The least kinetic energy at given moments

A state of a particle in three dimensions has ⟨1/r²⟩ = 39/157, ⟨1/r⟩ = 127/314, ⟨r⟩ = 981/314 and ⟨r²⟩ = 3639/314. Bound the least possible value T of ‖∇ψ‖² for such a state, with ‖ψ‖ = 1.

Bounds are rounded outwards (lower ones down, upper ones up). Gaps and percentages come from the rounded numbers as printed.

Every real W(r) gives T ≥ ⟨div W − W²⟩, where div W = W′ + 2W/r. For W = ΣaᵢWᵢ that is a·b − a·Ma, with bᵢ = ⟨div Wᵢ⟩ and Mᵢⱼ = ⟨WᵢWⱼ⟩, and it is largest at Ma = b/2.

Take W₁ = 1:
  b₁ = ⟨2/r⟩ = 127/157
  M₁₁ = 1
The best field is W = 127/314, so T ≥ ((127/314)·(127/157))/2 = 16129/98596 > 0.16358.

Add W₂ = r:
  b₂ = 3
  M₁₂ = ⟨r⟩ = 981/314
  M₂₂ = ⟨r²⟩ = 3639/314
The best field is W = 457r/3535 + 2/3535, so T ≥ ((2/3535)·(127/157) + (457/3535)·3)/2 > 0.19414.

Add W₃ = 1/r:
  b₃ = ⟨1/r²⟩ = 39/157
  M₁₃ = ⟨1/r⟩ = 127/314
  M₂₃ = 1
  M₃₃ = ⟨1/r²⟩ = 39/157
The best field is W = 299342r/2650291 + 258161/2650291 − 42891/(378613r), so T ≥ ((258161/2650291)·(127/157) + (299342/2650291)·3 − (42891/378613)·(39/157))/2 > 0.19474.

The given moments are those of ψ = (1 + r/2 + r²)φ with φ = e^(−r), as follows from ⟨rⁿ⁺¹⟩/⟨rⁿ⟩ = (n + 3)/2 under φ². In those averages
  norm = ⟨r⁴ + r³ + 9r²/4 + r + 1⟩ = 45/2 + 15/2 + 27/4 + 3/2 + 1 = 157/4
  kinetic = ⟨r⁴ − 3r³ + 13r²/4 − 3r/2 + 1/4⟩ = 45/2 − 45/2 + 39/4 − 9/4 + 1/4 = 31/4
so T ≤ (31/4)/(157/4) = 31/157 < 0.19746.

So 0.19474 ≤ T ≤ 0.19746, a gap of 1.4% of the upper bound. The successive lower bounds 0.16358, 0.19414 and 0.19474 reach 83%, 98.3% and 98.6% of it.